Lowest level of an undecomino with hard, free and attractive walls

· A · · · ·
B C D E · ·
F G H I J K

In the union of these 11 unit squares, a particle has the energy ∫|∇ψ|² + ∮αψ², so that ∂ψ/∂n + αψ = 0 on the boundary. Here α = −2 along the left of BF, the top of B and the right of K; α = 0 (free, or Neumann) along the right of A, the top of DE and the top of JK; and α = ∞ (hard, ψ = 0) on every other wall. Bound the lowest eigenvalue λ, in the continuum, and decide its sign. Which shared edges matter most to the lower bound?

Bounds are rounded outwards (lower ones down, upper ones up). Gaps and losses come from the printed numbers.

Along a straight run of squares, the energy per unit probability is at least the lowest level of an interval with the same length and end coefficients.

direction | runs | length | α at the ends | level ≥
along x | A | 1 | 0, ∞ | 2.467
along x | BCDE | 4 | −2, ∞ | −4.000
along x | FGHIJK | 6 | −2, −2 | −4.001
along y | ACG | 3 | ∞, ∞ | 1.096
along y | BF | 2 | −2, ∞ | −3.995
along y | DH, EI | 2 | 0, ∞ | 0.616
along y | J, K | 1 | 0, ∞ | 2.467

No square's two runs are cheaper than F's, so slicing gives λ ≥ −7.996.

From above, try a piecewise bilinear ψ with these corner values:

 ·  0  0  ·  ·  ·  ·
17  0  0  0  0  ·  ·
 2  0  0  0  0  0  0
 0  0  0  0  0  0  0

Summed over A to K, ∫|∇ψ|² = (0 + 1104 + 0 + 0 + 0 + 16 + 0 + 0 + 0 + 0 + 0)/6 = 560/3 and ∫ψ² = (0 + 1308 + 0 + 0 + 0 + 16 + 0 + 0 + 0 + 0 + 0)/36 = 331/9. The integral of ψ² is 620/3 where α = −2. So λ ≤ −2040/331 ≤ −6.163.

Hersch's method gives each shared edge its own number p, and adds p∫ψ² over that edge to the energy on one side and −p∫ψ² on the other, which changes nothing in total. Each square then separates into intervals with these Robin coefficients at their ends (α at walls), and λ is at least the lowest square's level. The table gives each interval's two coefficients and its ground state, with rounded constants and coordinates measured within the square, and adds up the exact levels, each rounded down.

square | x ends: ground state | y ends: ground state | level ≥
A | (∞, 0): sin(πx/2) | (−3.2, ∞): sinh(3.19(1−y)) | 2.467 − 10.171 = −7.704
B | (−2, 3.4): sinh(1.98(1−x) + 0.67) | (2, −2): exp(2y) | −3.921 − 4.000 = −7.921
C | (−3.4, 2.7): cosh(3.40(1−x) + 1.1) | (2.6, 3.2): sin(1.95(1−y) + 0.55) | −11.566 + 3.804 = −7.762
D | (−2.7, 2.9): sinh(2.70(1−x) + 1.7) | (−0.4, 0): cosh(0.678(1−y)) | −7.286 − 0.460 = −7.746
E | (−2.9, ∞): sinh(2.88(1−x)) | (0.5, 0): cos(0.653(1−y)) | −8.306 + 0.426 = −7.880
F | (−2, 1.2): cosh(2.02(1−x) + 0.68) | (∞, −2): sinh(1.92y) | −4.073 − 3.668 = −7.741
G | (−1.2, 3.3): sinh(1.06(1−x) + 0.33) | (∞, −2.6): sinh(2.57y) | −1.126 − 6.604 = −7.730
H | (−3.3, 3): cosh(3.30(1−x) + 1.5) | (∞, 0.4): sin(1.79y) | −10.893 + 3.206 = −7.687
I | (−3, 3.2): sinh(3.00(1−x) + 1.7) | (∞, −0.5): sin(1.17y) | −8.998 + 1.358 = −7.640
J | (−3.2, 3.1): cosh(3.20(1−x) + 2.1) | (∞, 0): sin(πy/2) | −10.242 + 2.467 = −7.775
K | (−3.1, −2): cosh(3.15(1−x) − 0.75) | (∞, 0): sin(πy/2) | −9.931 + 2.467 = −7.464

Hence λ ≥ −7.921, set by B. Subdividing tightens this. Each row below uses the optimal p on its grid for the lower bound, and Rayleigh–Ritz with piecewise biquadratic functions for the upper one. The best trial state's kinetic energy is 8.56. Graded parts grow as 1:3:5:… from both ends.

parts per side | numbers p | functions | lower | upper | gap/kinetic energy | time
1 | 13 | 42 | −7.917 | −7.627 | 3.4% | 8 ms
2 equal | 70 | 174 | −7.897 | −7.783 | 1.3% | 20 ms
4 graded | 316 | 702 | −7.869 | −7.818 | 0.60% | 50 ms
8 graded | 1336 | 2814 | −7.852 | −7.830 | 0.26% | 0.2 s
16 graded | 5488 | 11262 | −7.8435 | −7.8342 | 0.11% | 0.6 s

The attraction pulls λ below zero, which the bilinear trial state is the first to prove.

The undivided squares give −7.917 with optimal p. Here one edge at a time is held at p = 0, a plain Neumann cut, and the others are re-optimized.

edge | size of its best p | λ ≥ | loss
B–C | 3.42 | −8.255 | 0.338
B–F | 2.04 | −8.181 | 0.264
A–C | 3.23 | −7.934 | 0.017
C–G | 2.59 | −7.931 | 0.014
F–G | 1.28 | −7.919 | 0.002
G–H | 3.32 | −7.917 | <0.001
C–D | 2.74 | −7.917 | <0.001
D–E | 2.90 | −7.917 | <0.001
D–H | 0.35 | −7.917 | <0.001
H–I | 3.06 | −7.917 | <0.001
E–I | 0.46 | −7.917 | <0.001
I–J | 3.22 | −7.917 | <0.001
J–K | 3.18 | −7.917 | <0.001